Lower bounds from smaller clusters, for t t p̄ K⁻

Four point charges move in continuous three-dimensional space, with H = Σ pᵢ²/2mᵢ + Σᵢ<ⱼ qᵢqⱼ/rᵢⱼ and ħ = 1. Particles 1 to 4 are t, t, p̄, K⁻, with charges +1, +1, −1, −1 and masses 26.58, 26.58, 8.88, 4.672 in muon masses, so that energies are in muonic hartree. Only Coulomb forces act, and nothing decays. E is the bottom of the spectrum, at zero total momentum, with identical particles symmetric in space. Labels such as 13 name groups of particles. Bound E by splitting H.

Bounds are rounded outwards (lower ones down, upper ones up), with each ν in the sums over pairs rounded down. Gaps, and percentages of them, come from the printed numbers.

If H is split into pieces, E is at least the sum of their ground energies. An attraction −g/r with kinetic energy νk²/2, where the momentum k is conjugate to the separation, has the ground energy −g²/(2ν). An isolated pair has ν = 1/mᵢ + 1/mⱼ:
attracting pairs | g | ν | energy alone
13, 23 | 1 | 1/26.58 + 1/8.88 | −3.328
14, 24 | 1 | 1/26.58 + 1/4.672 | −1.987

Drop the repulsions (12, 34) and divide each particle's kinetic energy equally among its attractions. Rounded down, the pairs get ν₁₃ = ν₂₃ = 0.07511; ν₁₄ = ν₂₄ = 0.1258, so E ≥ −½[2 × 1/0.07511 + 2 × 1/0.1258] ≥ −21.263. Better, particle 1 gives all to 13; 2 gives all to 23; 3 gives 0.5 to 13 and 0.5 to 23; 4 gives 0.5 to 14 and 0.5 to 24. Then ν₁₃ = ν₂₃ = 0.09392; ν₁₄ = ν₂₄ = 0.1070, and E ≥ −½[2 × 1/0.09392 + 2 × 1/0.1070] ≥ −19.994.

At zero total momentum p₁ can be eliminated, and any combination Σcₙpₙ with cⱼ − cᵢ = 1 (and c₁ = 0) is conjugate to the separation of i and j. A semidefinite program picks
k₁₃ = 0.484p₂ + p₃ + 0.301p₄, ν₁₃ = 0.114
k₁₄ = 0.265p₂ + 0.165p₃ + p₄, ν₁₄ = 0.1541
k₂₃ = −0.484p₂ + 0.516p₃ − 0.183p₄, ν₂₃ = 0.114
k₂₄ = −0.265p₂ − 0.1p₃ + 0.735p₄, ν₂₄ = 0.1541
To three decimals, Σνk² is 0.075p₂² + 0.15p₃² + 0.251p₄² + 0.075p₂·p₃ + 0.075p₂·p₄ + 0.075p₃·p₄, and twice the kinetic energy is 0.075p₂² + 0.15p₃² + 0.252p₄² + 0.075p₂·p₃ + 0.075p₂·p₄ + 0.075p₃·p₄. Unrounded, the latter minus the former is positive semidefinite. So E ≥ −½[2 × 1/0.114 + 2 × 1/0.1541] ≥ −15.262.

A triple can also keep part of a repulsion. Each takes a positive part of the kinetic form, which fixes its three ν (rounded here, with their shares of the isolated values; the rest of each is spent in triples that lack that pair). Its energy is at least inf (hφ)/φ for its Hamiltonian h and any φ > 0 (Barta). Here log φ is a polynomial of 255 terms in compactified distances, and Bernstein expansions verify the infimum. With optimized shares:
134 (and likewise 234): potential −0.4/r₁₃ − 0.51/r₁₄ + 0.5/r₃₄, with ν₁₃ = 0.05597 (37%), ν₁₄ = 0.08753 (35%), ν₃₄ = 0.02590 (7.9%). Its pair 14 alone would have −1.486, and the triple is above −1.4973.
123: potential −0.6/r₁₃ − 0.6/r₂₃ + 0.68/r₁₂, with ν₁₃ = 0.08891 (59%), ν₂₃ = 0.08891 (59%), ν₁₂ = 0.00436 (5.8%). Its pair 13 alone would have −2.025, and the triple is above −2.1044.
124: potential −0.49/r₁₄ − 0.49/r₂₄ + 0.32/r₁₂, with ν₁₄ = 0.1413 (56%), ν₂₄ = 0.1413 (56%), ν₁₂ = 0.0020 (2.7%). Its pair 14 alone would have −0.8496, and the triple is above −1.3402.
So E ≥ −2 × 1.4973 − 2.1044 − 1.3402 ≥ −6.440.

Alternatively, keep all six forces. At each distance R of its nuclei, a hydrogen molecule's electrons lie above the clamped curve W(R), which includes 1/R and is bounded below separately. Let −ε(s) be the resulting lower bound on the nuclear motion sk²/2 + W, so that ε(0) = 1.1746. Let 3 and 4 play the molecule's electrons, with an inverse mass of at least a = 0.1126, and keep only the relative motion of 1 and 2, whose inverse masses, rounded down, add up to ν = 0.07524. Scaling gives s = ν/a ≥ 0.66, and E ≥ −ε/a = −1.0118/0.1126 ≥ −8.986. Better, give a share θ of the whole potential to this molecule, with a = 0.1126, and the rest to a second, of opposite charges, in which 1 and 2 play the electrons, with inverse mass b = 0.03536. What is left lets the nuclei vibrate with s = (0.07524 − 2b)/a ≥ 0.04 and (0.3266 − 2a)/b ≥ 2.8. So E ≥ −1.1181θ²/a − 1.0118(1 − θ)²/b, whose maximum, near θ = 0.742, is at least −7.372. The value ε = 1.0118 isn't set by the well, but is all that is proved about W beyond R = 170.

From above, 200 correlated Gaussians give E ≤ −5.586, in ball arithmetic. Relative to that energy:
pieces | E ≥ | gap | seconds
pairs, equal shares | −21.263 | 281% | –
pairs, tuned shares | −19.994 | 258% | –
pairs, mixed momenta | −15.262 | 173% | 0.02
triples | −6.440 | 15% | 68
one hydrogen molecule | −8.986 | 61% | –
two hydrogen molecules | −7.372 | 32% | –
Thus −6.440 ≤ E ≤ −5.586, from the row for triples. Triples close 91% of the gap that pairs leave.

The rest is uncertified. The triples' own trial energies add up to −6.405, so up to about 4.1% of their gap comes from bounding them, and the rest from the splitting. With the repulsions dropped, the best triples would give about −14.7. In the Gaussian state the repulsion is 2.73 (12) and 2.38 (34), or 53% of the pairs' gap of 9.676. Each triple's mean in that state exceeds its bound. The last column is the loss, relative to |E|, of the best splitting without that triple and its copies.
triple | mean | excess, over all copies | loss without it
134 (×2) | −1.2214 | 0.5518 | 46%
123 | −1.9733 | 0.1311 | 44%
124 | −1.1698 | 0.1704 | 17%

The relaxations' optimal ⟨1/r⟩, beside the Gaussian state's:
pairs | coupling | pairs' optimum | triples' optimum | Gaussians
12 | +1 | dropped | 2.5 | 2.73
13, 23 | −1 | 8.77 | 4.9 | 4.87
14, 24 | −1 | 6.49 | 3.6 | 3.26
34 | +1 | dropped | 1.6 | 2.38